Casimir bounds for Cr₆Cu₄ as a pair of 5-rings joined by one bond

Sites 1, 2, 5, 6, 7, 10 are Cr³⁺ (s = 3/2); sites 3, 4, 8, 9 are Cu²⁺ (s = 1/2). H = Σ J Sᵢ·Sⱼ over 11 bonds (model values, cm⁻¹):
J = 20 on 2–3, 4–5, 7–8, 9–10
J = 10 on 3–4, 8–9
J = 6 on 1–6
J = 4 on 1–2, 1–5, 6–7, 6–10
Bound E₀, the lowest of its 65,536 energies, by splitting H into solvable pieces.

Bounds are rounded outwards (lower ones down, upper ones up). Gaps, the slack and its shares come from the printed numbers.

If H is a sum of pieces, E₀ is at least the sum of their lowest eigenvalues. S(A) sums the spins on the sites A, so S(A)² = Σ s(s+1) + 2Σ Sᵢ·Sⱼ. Two such spins of sizes a and b, coupled to c (written a ⊗ b → c), have S(A)·S(B) = [c(c+1) − a(a+1) − b(b+1)]/2. Images are under the 8 symmetries generated by (7 10)(8 9), (2 5)(3 4) and (1 6)(2 7)(3 8)(4 9)(5 10).

Minimizing each bond, E₀ ≥ −4×4×(3/2)×(3/2 + 1) − 6×(3/2)×(3/2 + 1) − 4×20×(1/2)×(3/2 + 1) − 2×10×(1/2)×(1/2 + 1) = −197.5. That would need S₁·S(2,5,6) = −3×3.75 = −11.25, below its minimum −8.25.

A star is a site with some of its neighbours. A linear program shares the couplings among stars:
  3 S₁·S(2,5,6) ≥ −3×(3/2)×(9/2 + 1) = −24.75; likewise S₆·S(1,7,10)
  S₁·S(2,5) ≥ −(3/2)×(3 + 1) = −6; likewise S₆·S(7,10)
  5 S₃·S(2,4) ≥ −5×(1/2)×(2 + 1) = −7.5; likewise S₄·S(3,5), S₈·S(7,9) and S₉·S(8,10)
  15 S₂·S₃ ≥ −15×(1/2)×(3/2 + 1) = −18.75; likewise S₄·S₅, S₇·S₈ and S₉·S₁₀
Pairs in several pieces get their full J: 3 + 1 = 4 on 1–2; 2×3 = 6 on 1–6; 15 + 5 = 20 on 2–3; 2×5 = 10 on 3–4 (and pairs equivalent by symmetry). So E₀ ≥ −2×24.75 − 2×6 − 4×7.5 − 4×18.75 = −166.5.

S(A)², S(B)² and S(A)·S(B) commute, so mixed pieces are solvable too, bonded or not:
  (2/3) S(3,4)·S(2,5,6) + (11/6) S(3,4)² is least at 1 ⊗ 9/2 → 7/2: (2/3)×(−11/2) + (11/6)×2 = 0 [2 images]
  3 S₁·S(2,5,6) + (1/2) S(2,5,6)² is least at 3/2 ⊗ 9/2 → 3: 3×(−33/4) + (1/2)×(99/4) = −99/8 [2 images]
  −(5/3) S(2,3)·S(4,5) + (89/12) S(2,3)² + (89/12) S(4,5)² is least at 1 ⊗ 1 → 2: −(5/3)×1 + (89/12)×2 + (89/12)×2 = 28 [2 images]
  S₁·S(2,5) + (1/4) S(2,5)² is least at 3/2 ⊗ 3 → 3/2: (−6) + (1/4)×12 = −3 [2 images]
  −(2/3) S₁·S(7,8) + (1/4) S(7,8)² is least at 3/2 ⊗ 2 → 7/2: −(2/3)×3 + (1/4)×6 = −1/2 [4 images]
  −(1/3) S₁·S(7,10) + (1/12) S(7,10)² is least at 3/2 ⊗ 3 → 9/2: −(1/3)×(9/2) + (1/12)×12 = −1/2 [2 images]
  4 S₃·S(2,4) + (1/2) S(2,4)² is least at 1/2 ⊗ 2 → 3/2: 4×(−3/2) + (1/2)×6 = −3 [4 images]
Pairs in several pieces get their full J: 3 + 1 = 4 on 1–2; 2×3 = 6 on 1–6; 1 − 1/3 − 2/3 = 0 on 1–7; 2/3 − 2/3 = 0 on 1–8; 89/6 + 4 + 2/3 + 1/2 = 20 on 2–3; 1 + 2/3 − 5/3 = 0 on 2–4; 1 + 1/2 + 1/6 − 5/3 = 0 on 2–5; 2×4 + 11/3 − 5/3 = 10 on 3–4 (and pairs equivalent by symmetry). Subtract the squares' s(s+1) terms, 40×(3/4) + 37×(15/4) = 675/4. So E₀ ≥ −2×99/8 + 2×28 − 2×3 − 4×1/2 − 2×1/2 − 4×3 − 675/4 = −317/2.

Any state's mean energy bounds E₀ from above. A collinear state with 2, 5, 6, 8, 9 down frustrates 3–4, 8–9 and gives −4×15 − 13.5 − 4×9 + 2×2.5 = −104.5. In a coupled state Sᵢ acts as gᵢS(A) (projection theorem), with g = 1 at first. Joining A to B adds the energy K times the product S(A)·S(B), where K = Σ J gᵢgⱼ over the bonds between them:
  S₄ with S₅, 1/2 ⊗ 3/2 → 1: product (2 − 0.75 − 3.75)/2 = −1.25, K = 20, energy −25; g scales by (0.75 − 1.25)/2 = −1/4 and 5/4.
  S₉ with S₁₀, 1/2 ⊗ 3/2 → 1: product (2 − 0.75 − 3.75)/2 = −1.25, K = 20, energy −25; g scales by (0.75 − 1.25)/2 = −1/4 and 5/4.
  S₇ with S₈, 3/2 ⊗ 1/2 → 1: product (2 − 3.75 − 0.75)/2 = −1.25, K = 20, energy −25; g scales by (3.75 − 1.25)/2 = 5/4 and −1/4.
  S₁ with S(9,10), 3/2 ⊗ 1 → 5/2: product (8.75 − 3.75 − 2)/2 = 1.5, K = 0, energy 0; g scales by (3.75 + 1.5)/8.75 = 3/5 and 2/5.
  S₂ with S₃, 3/2 ⊗ 1/2 → 1: product (2 − 3.75 − 0.75)/2 = −1.25, K = 20, energy −25; g scales by (3.75 − 1.25)/2 = 5/4 and −1/4.
  S(4,5) with S₆, 1 ⊗ 3/2 → 5/2: product (8.75 − 2 − 3.75)/2 = 1.5, K = 0, energy 0; g scales by (2 + 1.5)/8.75 = 2/5 and 3/5.
  S(2,3) with S(4,5,6), 1 ⊗ 5/2 → 7/2: product (15.75 − 2 − 8.75)/2 = 2.5, K = 10×(−1/4)×(−1/10) = 0.25, energy 0.625; g scales by (2 + 2.5)/15.75 = 2/7 and 5/7.
  S(1,9,10) with S(7,8), 5/2 ⊗ 1 → 7/2: product (15.75 − 8.75 − 2)/2 = 2.5, K = 10×(−1/4)×(−1/10) = 0.25, energy 0.625; g scales by (8.75 + 2.5)/15.75 = 5/7 and 2/7.
  S(1,7,8,9,10) with S(2…6), 7/2 ⊗ 7/2 → 0: product (0 − 15.75 − 15.75)/2 = −15.75, K = 4×4×(5/14)×(3/7) + 6×(3/7)×(3/7) = 174/49, energy −783/14.
So E₀ ≤ −4×25 + 2×0.625 − 783/14 = −4331/28, with S = 0.

method | certified E₀ | relative gap to −155.55
11 bonds | ≥ −197.50 | 27%
+ 16 stars | ≥ −166.50 | 7.0%
18 pieces as above | ≥ −158.50 | 1.9%
SDP, ⟨O†O⟩ ≥ 0 for O linear in the spins (12 moments, <0.1 s) | ≥ −204.15 | 31%
SDP, O quadratic (166 moments, 0.2 s) | ≥ −155.68 | 0.084%
collinear | ≤ −104.50 | 33%
coupled | ≤ −154.67 | 0.57%
matrix-product state (18 multiplets kept, S = 0, 0.5 s) | ≤ −155.55 | 0

Uncertified ⟨Sᵢ·Sⱼ⟩, averaged over images, in the matrix-product state (coupled state in brackets): −2.57 (−2.41) on 1–2, −2.59 (−2.89) on 1–6, −1.25 (−1.25) on 2–3, 0.04 (0.06) on 3–4. The last split's slack, −155.55 + 158.5 = 2.95, divides among its pieces by how far their means in that state (from unrounded correlations) exceed their minima:
piece | mean | minimum | share with images
S₁·S(2,5) + 0.25 S(2,5)² | −2.50 | −3 | 34%
(2/3) S(3,4)·S(2,5,6) + (11/6) S(3,4)² | 0.317 | 0 | 21%
4 S₃·S(2,4) + 0.5 S(2,4)² | −2.858 | −3 | 19%
−(1/3) S₁·S(7,10) + (1/12) S(7,10)² | −0.365 | −0.5 | 9%
−(5/3) S(2,3)·S(4,5) + (89/12) S(2,3)² + (89/12) S(4,5)² | 28.10 | 28 | 7%
3 S₁·S(2,5,6) + 0.5 S(2,5,6)² | −12.290 | −12.375 | 6%
−(2/3) S₁·S(7,8) + 0.25 S(7,8)² | −0.476 | −0.5 | 3%
Rounding makes the shares total 99%.